# A lower bound from local energies: two S–H σ bonds and one lone pair of hydrogen sulfide with its S–H2 and S–H3 bonds stretched to 2.80 Å

Hydrogen sulfide (H₂S, SMILES S), with its S–H2 and S–H3 bonds stretched from 1.33 to 2.80 Å. We keep 6 electrons in 5 atom-centred combinations of RHF/cc-pVDZ orbitals, and freeze the other 12. They are 1 = px(S), 2 = p(S→H2), 3 = s(H2), 4 = p(S→H3), 5 = s(H3). Only the Coulomb integrals (pp|qq) and the larger exchange integrals (pq|pq) are kept, and the mean field of the others is included in h. Off-diagonal elements of h that are smaller than 20 millihartree are dropped.

H = Σ h_pq E_pq + ½ Σ (pq|rs) (E_pq E_rs − δ_qr E_ps), where E_pq = a†_p↑ a_q↑ + a†_p↓ a_q↓. It is defined by these rounded integrals, in units of 5 millihartree, with h_pq = h_qp and (pq|rs) = (qp|rs) = (rs|pq). Any others are zero.
h11 = −418, h22 = −417, h33 = −282, h44 = −417, h55 = −282, h23 = −9, h45 = −9
(11|11) = 96, (11|22) = 83, (11|33) = 37, (11|44) = 83, (11|55) = 37, (22|22) = 93, (22|33) = 43, (22|44) = 82, (22|55) = 36, (33|33) = 126, (33|44) = 36, (33|55) = 26, (44|44) = 93, (44|55) = 43, (55|55) = 126
(12|12) = 5, (14|14) = 5, (24|24) = 5

Proved bounds are rounded outwards, and the gaps between them come from the printed numbers. Means, estimates and other approximate numbers below are rounded one at a time, so a list of them can miss its exact total in the last digit, and one that shows as zero may just be small. The bounds and gains that are used to compare choices come from unrounded coefficients, so a proof with rounded ones can differ from them. Choices that are combined are tuned again together, so their gains do not simply add.

The aim is to bound the lowest energy E with three up and three down electrons from below, using only a guess at the sizes of the ground state's amplitudes.

## A trial state

For an upper bound use a Gutzwiller state ψ. Start from the determinant with these molecular orbitals, given as unnormalized combinations of orbitals 1 to 5:
two electrons in each of (1, 0, 0, 0, 0), (0, 20, 17, 0, 0) and (0, 0, 0, 20, 17)
Expand it in occupations of the original orbitals, and multiply each term by g_p for every doubly occupied p, with g = (1, 0.25, 0.25, 0.25, 0.25).
Let z1 be the number of electrons in orbital 1 minus one, m1 its up electrons minus its down electrons, and so on. Summing exactly over the determinants of ψ gives, after rounding,
⟨z⟩ ≈ (1.00, 0.02, −0.02, 0.02, −0.02)
⟨z²⟩ ≈ (1.00, 0.06, 0.06, 0.06, 0.06)
The off-diagonal elements of h contribute −17.111 to its energy and the rest of H −1396.699, both rounded up, so E ≤ −1413.81.

## One square for each pair of determinants

Choose any positive number u_I for each determinant I. If H connects I and J by the element t, take the vector v = u_J |I⟩ ± u_I |J⟩, with the sign of t. The nonnegative operator |t| v v†/(u_I u_J) has that same element, and has |t| u_J/u_I and |t| u_I/u_J on its diagonal. Subtracting one of these for every such pair leaves a diagonal operator, with the values
e_I = H_II − Σ_J |H_IJ| u_J/u_I, summed over J ≠ I.
So E is at least the lowest of these local energies, which is Barta's inequality. The off-diagonal elements of H are the h_pq, for an electron that moves between p and q, and the exchange integrals (pq|pq), for two opposite spins that change places or a pair that moves. Measure the local energies from −1407, the lowest H_II, and write a determinant by what each orbital holds.

Taking every u = 1 gives Gershgorin's bound.

The lowest local energies are those of these determinants, and of any with the same sum:
|2↑↓↑↓⟩: 0 − 4·9 = −36
|↑2↓↑↓⟩: 2 − 3·9 = −25
|2↑↓↓↑⟩: 5 − 4·9 − 5 = −36
So E ≥ −1407 − 36 = −1443. The mean local energy, weighted by u², is about 51.96.
That mean is the energy of u itself when the signs are ignored, so no choice of u can give a bound above it.

## Improving the guess

Raising u for a determinant raises its own local energy and lowers its neighbours'. So u should grow where the local energy is lowest. Take u to be a product of factors g^f, like a Jastrow factor, where each f is a simple function of the occupations. These are the families to try:
- each orbital's charge: z1, z2, z3, z4, z5
- Gutzwiller factors: z1², z2², z3², z4², z5²
- spins across the strong hops: m2 m3, m4 m5
- charges across the strong hops: z2 z3, z4 z5
- both ends of a strong hop charged: z2² z3², z4² z5²
- other pairs of charges: z1 z2, z1 z3, z1 z4, z1 z5, z2 z4
- other coupled spins: m1 m2, m1 m4, m2 m4
A family is promising if it accounts for much of the variation in the local energy. So each round shows the share of its variance, weighted by u², that a least-squares fit gains from the family. But the bound depends only on the lowest local energies, so a family helps only if it tells those determinants from their neighbours. The last column is the lowest local energy with that family added, when all the g are tuned to make it highest (computed, not proved). We take the best by that column, for up to four rounds. After each choice we tune the g with a preference for values near 1, round them, and then adjust them in steps of 0.01 to raise the bound. That preference, as well as the rounding, can leave the bound below the value in the table.

## Round 1

| family | share of the variance | lowest local energy |
| --- | --- | --- |
| each orbital's charge | 28% | −36.0 |
| Gutzwiller factors | 77% | −12.4 |
| spins across the strong hops | 7% | −23.3 |
| charges across the strong hops | 0% | −20.8 |
| both ends of a strong hop charged | 29% | −13.2 |
| other pairs of charges | 13% | −36.0 |
| other coupled spins | 4% | −36.0 |

Take Gutzwiller factors. Tuning, rounding and adjusting the g gives
u = 0.62^(z2²) · 0.56^(z3²) · 0.62^(z4²) · 0.56^(z5²)

The lowest local energies are those of these determinants, and of any with the same sum, where the ratios are shown rounded:
|2↑↓↑↓⟩: 0 − 36·0.3472 ≈ −12.50
|↑2↓↑↓⟩: 2 − 9·0.9032 − 18·0.3472 ≈ −12.38
|2↑↓↓↑⟩: 5 − 36·0.3472 − 5·1.0000 ≈ −12.50
So E ≥ −1407 − 12.5 = −1419.5. The mean local energy, weighted by u², is about 18.51.

## Round 2

| family | share of the variance | lowest local energy |
| --- | --- | --- |
| each orbital's charge | 11% | −12.1 |
| spins across the strong hops | 1% | −12.4 |
| charges across the strong hops | 11% | −11.5 |
| both ends of a strong hop charged | 2% | −12.4 |
| other pairs of charges | 10% | −10.7 |
| other coupled spins | 0% | −12.4 |

Take other pairs of charges. Tuning, rounding and adjusting the g gives
u = 0.72^(z2²) · 0.43^(z3²) · 0.72^(z4²) · 0.43^(z5²) · 1.1^(z1 z2) · 1.09^(z1 z3) · 1.1^(z1 z4) · 1.09^(z1 z5) · 0.9^(z2 z4)

The lowest local energies are those of these determinants, and of any with the same sum, where the ratios are shown rounded:
|2↑↓↑↓⟩: 0 − 18·0.3124 − 18·0.3068 ≈ −11.15
|2↑↓↓↑⟩: 5 − 18·0.3124 − 18·0.3068 − 5·1.0000 ≈ −11.15
|20220⟩: 102 − 18·2.9336 − 18·2.8805 − 5·1.0000 − 5·0.6694 ≈ −11.00
So E ≥ −1407 − 11.15 = −1418.15. The mean local energy, weighted by u², is about 8.44.

## Round 3

| family | share of the variance | lowest local energy |
| --- | --- | --- |
| each orbital's charge | 2% | −9.6 |
| spins across the strong hops | 2% | −10.7 |
| charges across the strong hops | 8% | −10.5 |
| both ends of a strong hop charged | 2% | −10.7 |
| other coupled spins | 0% | −10.7 |

Take each orbital's charge. Tuning, rounding and adjusting the g gives
u = 0.54^(z2²) · 0.5^(z3²) · 0.55^(z4²) · 0.49^(z5²) · 0.94^(z1 z2) · 1.19^(z1 z3) · 0.94^(z1 z4) · 1.19^(z1 z5) · 0.77^(z2 z4) · 1.25^(z1) · 1.12^(z2) · 0.8^(z3) · 1.12^(z4) · 0.8^(z5)

The lowest local energies are those of these determinants, and of any with the same sum, where the ratios are shown rounded:
|2↑↓↑↓⟩: 0 − 9·0.29859 − 9·0.29804 − 9·0.24415 − 9·0.24370 ≈ −9.76
|2↑↓↓↑⟩: 5 − 5·1.00000 − 9·0.29859 − 9·0.29804 − 9·0.24415 − 9·0.24370 ≈ −9.76
|22020⟩: 147 − 18·4.358 − 18·4.349 ≈ −9.73
So E ≥ −1407 − 9.77 = −1416.77. The mean local energy, weighted by u², is about 5.82.

## Round 4

| family | share of the variance | lowest local energy |
| --- | --- | --- |
| spins across the strong hops | 3% | −9.6 |
| charges across the strong hops | 15% | −9.4 |
| both ends of a strong hop charged | 7% | −9.6 |
| other coupled spins | 0% | −9.6 |

None of these beats the previous table's best by more than 2 millihartree, so stop.

## Where the slack is

The bound is about 2.96 below the upper bound. In ψ the squares account for 2.44 of that, and local energies above the lowest for 0.52. A perfect u would give about −1414.93 (computed, not proved), which is the lowest energy if every off-diagonal element of H is made negative. That is E itself, to these digits, so the fermions' signs cost nothing here.

## Result

So −1416.77 ≤ E ≤ −1413.81 is proved for this Hamiltonian. The window is 2.96 wide (about 15 millihartree). Diagonalizing in floating point gives E ≈ −1414.93, which isn't part of the proof.

# The same method for 6 electrons in 5 orbitals of ketene with its C1–C2–O angle at 180°

Ketene (C₂H₂O, SMILES C=C=O, with its heavy atoms numbered from the left), with its C1–C2–O angle set to 180°. Bond lengths in Å: C1–C2 1.29; C2–O 1.16; C1–H5 1.07. We keep 6 electrons in 5 atom-centred combinations of RHF/6-31G orbitals, and freeze the other 16. They are 1 = sp(C1→H5), 2 = s(H5), 3 = p(O), 4 = p(C1), 5 = p(C2). Only the Coulomb integrals (pp|qq) and the larger exchange integrals (pq|pq) are kept, and the mean field of the others is included in h.

H = Σ h_pq E_pq + ½ Σ (pq|rs) (E_pq E_rs − δ_qr E_ps), where E_pq = a†_p↑ a_q↑ + a†_p↓ a_q↓. It is defined by these rounded integrals, in units of 10 millihartree, with h_pq = h_qp and (pq|rs) = (qp|rs) = (rs|pq). Any others are zero.
h11 = −243, h22 = −185, h33 = −218, h44 = −221, h55 = −212, h12 = −42, h34 = 4, h35 = −20, h45 = −17
(11|11) = 79, (11|22) = 50, (11|33) = 20, (11|44) = 60, (11|55) = 33, (22|22) = 82, (22|33) = 16, (22|44) = 38, (22|55) = 24, (33|33) = 83, (33|44) = 20, (33|55) = 38, (44|44) = 60, (44|55) = 34, (55|55) = 66
(14|14) = 7

The aim is to bound the lowest energy E with three up and three down electrons from below, using only a guess at the sizes of the ground state's amplitudes.

## A trial state

For an upper bound use a Gutzwiller state ψ. Start from the determinant with these molecular orbitals, given as unnormalized combinations of orbitals 1 to 5:
two electrons in each of (5, 4, 0, 0, 0), (0, 0, 20, −3, 5) and (0, 0, 0, 20, 11)
Expand it in occupations of the original orbitals, and multiply each term by g_p for every doubly occupied p, with g = (0.8, 0.85, 0.6, 0.5, 0.95).
Summing exactly over the determinants of ψ gives, after rounding,
⟨z⟩ ≈ (0.16, −0.16, 0.73, 0.26, 0.01)
⟨z²⟩ ≈ (0.42, 0.42, 0.75, 0.39, 0.40)
The off-diagonal elements of h contribute −132.71 to its energy and the rest of H −767.22, both rounded up, so E ≤ −899.93.

## One square for each pair of determinants

The off-diagonal elements of H are the h_pq, for an electron that moves between p and q, and the exchange integrals (pq|pq), for two opposite spins that change places or a pair that moves. Measure the local energies from −794, the lowest H_II, and write a determinant by what each orbital holds.

Taking every u = 1 gives Gershgorin's bound.

The lowest local energies are those of these determinants, and of any with the same sum:
|↑↓2↑↓⟩: 0 − 2·42 − 2·17 − 20 − 4 = −142
|↑↓2↓↑⟩: 7 − 2·42 − 2·17 − 20 − 7 − 4 = −142
|↑↓220⟩: 22 − 2·42 − 2·20 − 2·17 = −136
So E ≥ −794 − 142 = −936. The mean local energy, weighted by u², is about −34.36.

## Improving the guess

Take u to be a product of factors g^f, like a Jastrow factor, where each f is a simple function of the occupations. These are the families to try:
- each orbital's charge: z1, z2, z3, z4, z5
- Gutzwiller factors: z1², z2², z3², z4², z5²
- spins across the strong hops: m1 m2, m3 m5, m4 m5
- charges across the strong hops: z1 z2, z3 z5, z4 z5
- both ends of a strong hop charged: z1² z2², z3² z5², z4² z5²
- other pairs of charges: z1 z3, z1 z4, z1 z5, z2 z4, z2 z5
- other coupled spins: m1 m4, m3 m4
The last column is the lowest local energy with that family added, when all the g are tuned to make it highest (computed, not proved).

## Round 1

| family | share of the variance | lowest local energy |
| --- | --- | --- |
| each orbital's charge | 43% | −129.4 |
| Gutzwiller factors | 15% | −123.3 |
| spins across the strong hops | 20% | −127.4 |
| charges across the strong hops | 31% | −130.7 |
| both ends of a strong hop charged | 5% | −135.3 |
| other pairs of charges | 25% | −142.0 |
| other coupled spins | 0% | −136.0 |

Take Gutzwiller factors. Tuning, rounding and adjusting the g gives
u = 0.95^(z1²) · 0.96^(z2²) · 1.65^(z3²) · 0.97^(z4²) · 0.86^(z5²)

The lowest local energies are those of these determinants, and of any with the same sum, where the ratios are shown rounded:
|↑↓220⟩: 22 − 84·0.91200 − 34·1.19875 − 40·0.70472 ≈ −123.55
|↑↓↑2↓⟩: 32 − 84·0.9120 − 40·1.4190 − 17·0.8866 − 4·1.7010 ≈ −123.24
|20↑↓2⟩: 39 − 84·1.0965 − 20·1.9186 − 17·1.1279 − 8·1.6005 ≈ −123.46
So E ≥ −794 − 123.56 = −917.56. The mean local energy, weighted by u², is about −30.84.

## Round 2

| family | share of the variance | lowest local energy |
| --- | --- | --- |
| each orbital's charge | 50% | −112.1 |
| spins across the strong hops | 11% | −123.3 |
| charges across the strong hops | 41% | −116.6 |
| both ends of a strong hop charged | 4% | −123.3 |
| other pairs of charges | 23% | −115.9 |
| other coupled spins | 1% | −123.2 |

Take each orbital's charge. Tuning, rounding and adjusting the g gives
u = 0.93^(z1²) · 0.93^(z2²) · 0.81^(z3²) · 0.81^(z4²) · 0.94^(z5²) · 0.88^(z1) · 0.76^(z2) · 1.86^(z3) · 0.97^(z4) · 0.82^(z5)

The lowest local energies are those of these determinants, and of any with the same sum, where the ratios are shown rounded:
|202↑↓⟩: 10 − 84·0.9985 − 17·0.9007 − 17·0.6437 − 20·0.5116 − 4·0.5215 ≈ −112.45
|↑↓220⟩: 22 − 42·1.00146 − 34·1.11027 − 42·0.74696 − 40·0.57901 ≈ −112.34
|↑↓↑↓2⟩: 31 − 42·1.0015 − 20·1.9546 − 42·0.7470 − 17·1.0193 − 7·1.0000 − 4·1.2581 − 4·0.3422 ≈ −112.26
So E ≥ −794 − 112.45 = −906.45. The mean local energy, weighted by u², is about −59.70.

## Round 3

| family | share of the variance | lowest local energy |
| --- | --- | --- |
| spins across the strong hops | 35% | −112.1 |
| charges across the strong hops | 62% | −110.6 |
| both ends of a strong hop charged | 14% | −112.1 |
| other pairs of charges | 63% | −108.1 |
| other coupled spins | 5% | −112.1 |

Take other pairs of charges. Tuning, rounding and adjusting the g gives
u = 0.93^(z1²) · 0.89^(z2²) · 0.8^(z3²) · 0.72^(z4²) · 0.97^(z5²) · 0.88^(z1) · 0.76^(z2) · 1.81^(z3) · 1.06^(z4) · 0.77^(z5) · 1.07^(z1 z3) · 1.69^(z1 z4) · 1.48^(z1 z5) · 1.74^(z2 z4) · 1.43^(z2 z5)

The lowest local energies are those of these determinants, and of any with the same sum, where the ratios are shown rounded:
|↑↓2↑↓⟩: 0 − 42·1.0255 − 42·0.6681 − 17·0.9614 − 20·0.5158 − 17·0.5073 − 4·0.5271 ≈ −108.52
|↑↓2↓↑⟩: 7 − 42·1.0255 − 42·0.6681 − 17·0.9614 − 20·0.5158 − 17·0.5073 − 7·1.0000 − 4·0.5271 ≈ −108.52
|20202⟩: 40 − 84·0.91514 − 34·1.84979 − 8·0.92291 − 7·0.19110 ≈ −108.49
So E ≥ −794 − 108.53 = −902.53. The mean local energy, weighted by u², is about −66.70.

## Round 4

| family | share of the variance | lowest local energy |
| --- | --- | --- |
| spins across the strong hops | 29% | −108.1 |
| charges across the strong hops | 0% | −108.1 |
| both ends of a strong hop charged | 1% | −108.1 |
| other coupled spins | 4% | −108.1 |

None of these beats the previous table's best by more than 2 millihartree, so stop.

## Where the slack is

The bound is about 2.60 below the upper bound. In ψ the squares account for 1.45 of that, and local energies above the lowest for 1.15. A perfect u would give about −900.24 (computed, not proved), which is the lowest energy if every off-diagonal element of H is made negative. That is E itself, to these digits, so the fermions' signs cost nothing here.

## Result

So −902.53 ≤ E ≤ −899.93 is proved for this Hamiltonian. The window is 2.60 wide (about 26 millihartree). Diagonalizing in floating point gives E ≈ −900.24, which isn't part of the proof.

# The same method for 8 electrons in 6 orbitals of thioformamide with its C–H6 bond stretched to 1.50 Å

Thioformamide (CH₃NS, SMILES NC=S), with its C–H6 bond stretched from 1.09 to 1.50 Å. It lies in the xy plane. Bond lengths in Å: N–C 1.34; C–S 1.63. We keep 8 electrons in 6 atom-centred combinations of RHF/cc-pVDZ orbitals, and freeze the other 24. They are 1 = pz(N), 2 = pz(C), 3 = pz(S), 4 = p(S), 5 = sp(C→H6), 6 = s(H6). Only the Coulomb integrals (pp|qq) and the larger exchange integrals (pq|pq) are kept, and the mean field of the others is included in h. Off-diagonal elements of h that are smaller than 30 millihartree are dropped.

H = Σ h_pq E_pq + ½ Σ (pq|rs) (E_pq E_rs − δ_qr E_ps), where E_pq = a†_p↑ a_q↑ + a†_p↓ a_q↓. It is defined by these rounded integrals, in units of 10 millihartree, with h_pq = h_qp and (pq|rs) = (qp|rs) = (rs|pq). Any others are zero.
h11 = −248, h22 = −280, h33 = −241, h44 = −242, h55 = −291, h66 = −216, h12 = −14, h23 = −11, h45 = 8, h56 = −22
(11|11) = 69, (11|22) = 34, (11|33) = 19, (11|44) = 20, (11|55) = 32, (11|66) = 21, (22|22) = 63, (22|33) = 29, (22|44) = 28, (22|55) = 59, (22|66) = 31, (33|33) = 48, (33|44) = 42, (33|55) = 27, (33|66) = 19, (44|44) = 46, (44|55) = 27, (44|66) = 19, (55|55) = 75, (55|66) = 41, (66|66) = 71
(25|25) = 6, (34|34) = 3

The aim is to bound the lowest energy E with four up and four down electrons from below, using only a guess at the sizes of the ground state's amplitudes.

## A trial state

For an upper bound use a Gutzwiller state ψ. Start from the determinant with these molecular orbitals, given as unnormalized combinations of orbitals 1 to 6:
two electrons in each of (10, 3, −1, 0, 0, 0), (−1, 8, 20, 0, 0, 0), (0, 0, 0, 20, −1, 2) and (0, 0, 0, 0, 17, 20)
Expand it in occupations of the original orbitals, and multiply each term by g_p for every doubly occupied p, with g = (0.6, 0.85, 0.5, 0.7, 0.9, 0.55).
Summing exactly over the determinants of ψ gives, after rounding,
⟨z⟩ ≈ (0.70, −0.16, 0.46, 0.97, 0.07, −0.04)
⟨z²⟩ ≈ (0.72, 0.41, 0.51, 0.97, 0.34, 0.33)
The off-diagonal elements of h contribute −76.068 to its energy and the rest of H −1148.045, both rounded up, so E ≤ −1224.11.

## One square for each pair of determinants

The off-diagonal elements of H are the h_pq, for an electron that moves between p and q, and the exchange integrals (pq|pq), for two opposite spins that change places or a pair that moves. Measure the local energies from −1172, the lowest H_II, and write a determinant by what each orbital holds.

Taking every u = 1 gives Gershgorin's bound.

The lowest local energies are those of these determinants, and of any with the same sum:
|2↑↓2↑↓⟩: 0 − 2·22 − 2·11 − 14 − 8 = −88
|2↑↓2↓↑⟩: 6 − 2·22 − 2·11 − 14 − 8 − 6 = −88
|2022↑↓⟩: 15 − 2·22 − 2·14 − 2·11 − 8 = −87
So E ≥ −1172 − 88 = −1260. The mean local energy, weighted by u², is about 1.53.

## Improving the guess

Take u to be a product of factors g^f, like a Jastrow factor, where each f is a simple function of the occupations. These are the families to try:
- each orbital's charge: z1, z2, z3, z4, z5, z6
- Gutzwiller factors: z1², z2², z3², z4², z5², z6²
- spins across the strong hops: m1 m2, m2 m3, m4 m5, m5 m6
- charges across the strong hops: z1 z2, z2 z3, z4 z5, z5 z6
- both ends of a strong hop charged: z1² z2², z2² z3², z4² z5², z5² z6²
- other pairs of charges: z1 z5, z2 z4, z2 z5, z2 z6, z3 z4, z3 z5
- other coupled spins: m2 m5, m3 m4
The last column is the lowest local energy with that family added, when all the g are tuned to make it highest (computed, not proved).

## Round 1

| family | share of the variance | lowest local energy |
| --- | --- | --- |
| each orbital's charge | 64% | −77.4 |
| Gutzwiller factors | 29% | −71.4 |
| spins across the strong hops | 13% | −77.0 |
| charges across the strong hops | 31% | −76.6 |
| both ends of a strong hop charged | 17% | −80.2 |
| other pairs of charges | 24% | −83.1 |
| other coupled spins | 0% | −88.0 |

Take Gutzwiller factors. Tuning, rounding and adjusting the g gives
u = 1.69^(z1²) · 0.83^(z2²) · 1.33^(z3²) · 1.69^(z4²) · 0.87^(z5²) · 0.95^(z6²)

The lowest local energies are those of these determinants, and of any with the same sum, where the ratios are shown rounded:
|2↑↓2↑↓⟩: 0 − 44·0.8265 − 22·1.1039 − 14·0.4911 − 8·0.5148 ≈ −71.65
|2↑2↓↑↓⟩: 2 − 44·0.8265 − 16·1.4703 − 14·0.4911 − 11·0.6241 ≈ −71.63
|2↑↓2↓↑⟩: 6 − 44·0.8265 − 22·1.1039 − 14·0.4911 − 6·1.0000 − 8·0.5148 ≈ −71.65
So E ≥ −1172 − 71.65 = −1243.65. The mean local energy, weighted by u², is about 1.47.

## Round 2

| family | share of the variance | lowest local energy |
| --- | --- | --- |
| each orbital's charge | 49% | −64.8 |
| spins across the strong hops | 6% | −70.5 |
| charges across the strong hops | 36% | −63.0 |
| both ends of a strong hop charged | 1% | −70.5 |
| other pairs of charges | 17% | −63.7 |
| other coupled spins | 1% | −71.4 |

Take charges across the strong hops. Tuning, rounding and adjusting the g gives
u = 1.03^(z1²) · 0.61^(z2²) · 0.73^(z3²) · 1.76^(z4²) · 0.75^(z5²) · 0.67^(z6²) · 0.62^(z1 z2) · 0.64^(z2 z3) · 1.06^(z4 z5) · 0.65^(z5 z6)

The lowest local energies are those of these determinants, and of any with the same sum, where the ratios are shown rounded:
|202220⟩: 28 − 44·1.22031 − 22·0.89108 − 28·0.63155 − 6·0.05920 ≈ −63.34
|↑2↓202⟩: 45 − 44·1.3711 − 14·1.6885 − 11·1.1967 − 16·0.5220 − 6·0.4747 ≈ −63.33
|↑22↓02⟩: 49 − 44·1.2935 − 14·2.6383 − 8·1.5253 − 6·1.0315 ≈ −63.24
So E ≥ −1172 − 63.34 = −1235.34. The mean local energy, weighted by u², is about −22.79.

## Round 3

| family | share of the variance | lowest local energy |
| --- | --- | --- |
| each orbital's charge | 24% | −60.7 |
| spins across the strong hops | 15% | −62.1 |
| both ends of a strong hop charged | 2% | −62.1 |
| other pairs of charges | 23% | −56.8 |
| other coupled spins | 3% | −63.0 |

Take other pairs of charges. Tuning, rounding and adjusting the g gives
u = 1.1^(z1²) · 0.63^(z2²) · 0.7^(z3²) · 1.64^(z4²) · 0.56^(z5²) · 0.57^(z6²) · 0.75^(z1 z2) · 0.69^(z2 z3) · 1.02^(z4 z5) · 0.44^(z5 z6) · 0.96^(z1 z5) · 0.81^(z2 z4) · 0.6^(z2 z5) · 0.72^(z2 z6) · 1.06^(z3 z4) · 0.99^(z3 z5)

The lowest local energies are those of these determinants, and of any with the same sum, where the ratios are shown rounded:
|2↑2↓↑↓⟩: 2 − 22·0.7633 − 22·0.6895 − 8·1.0042 − 11·0.6750 − 8·0.8073 − 14·0.3952 ≈ −57.41
|↑↓22↓↑⟩: 15 − 14·1.6532 − 22·0.7326 − 22·0.7184 − 11·0.6877 − 14·0.5164 − 8·0.3189 ≈ −57.41
|↑↓22↑↓⟩: 21 − 14·1.6532 − 22·0.7326 − 22·0.7184 − 11·0.6877 − 14·0.5164 − 6·1.0000 − 8·0.3189 ≈ −57.41
So E ≥ −1172 − 57.42 = −1229.42. The mean local energy, weighted by u², is about −30.81.

## Round 4

| family | share of the variance | lowest local energy |
| --- | --- | --- |
| each orbital's charge | 12% | −54.9 |
| spins across the strong hops | 29% | −55.7 |
| both ends of a strong hop charged | 3% | −55.6 |
| other coupled spins | 7% | −56.8 |

Take each orbital's charge. Tuning, rounding and adjusting the g gives
u = 0.67^(z1²) · 0.69^(z2²) · 0.83^(z3²) · 1.21^(z4²) · 0.7^(z5²) · 0.51^(z6²) · 0.65^(z1 z2) · 0.93^(z2 z3) · 1.01^(z4 z5) · 0.5^(z5 z6) · 1.08^(z1 z5) · 1.04^(z2 z4) · 1.06^(z2 z6) · 0.75^(z3 z4) · 1.1^(z3 z5) · 1.61^(z1) · 0.67^(z2) · 1.09^(z3) · 1.96^(z4) · 0.64^(z5) · 0.68^(z6)

The lowest local energies are those of these determinants, and of any with the same sum, where the ratios are shown rounded:
|2↑↓2↑↓⟩: 0 − 22·0.733 − 22·0.695 − 11·1.112 − 14·0.446 − 11·0.341 − 8·0.204 ≈ −55.28
|2↑2↓↑↓⟩: 2 − 22·0.7983 − 22·0.6386 − 8·1.6214 − 14·0.3986 − 11·0.3321 − 8·0.4338 ≈ −55.29
|2↑↓2↓↑⟩: 6 − 22·0.733 − 22·0.695 − 11·1.112 − 14·0.446 − 6·1.000 − 11·0.341 − 8·0.204 ≈ −55.28
So E ≥ −1172 − 55.29 = −1227.29. The mean local energy, weighted by u², is about −37.62.

## Where the slack is

The bound is about 3.18 below the upper bound. In ψ the squares account for 1.82 of that, and local energies above the lowest for 1.36. A perfect u would give about −1224.83 (computed, not proved), which is the lowest energy if every off-diagonal element of H is made negative. The rest of the way to E is the price of ignoring the signs, which can't all be favourable around every loop of moves.

## Result

So −1227.29 ≤ E ≤ −1224.11 is proved for this Hamiltonian. The window is 3.18 wide (about 32 millihartree). Diagonalizing in floating point gives E ≈ −1224.82, which isn't part of the proof.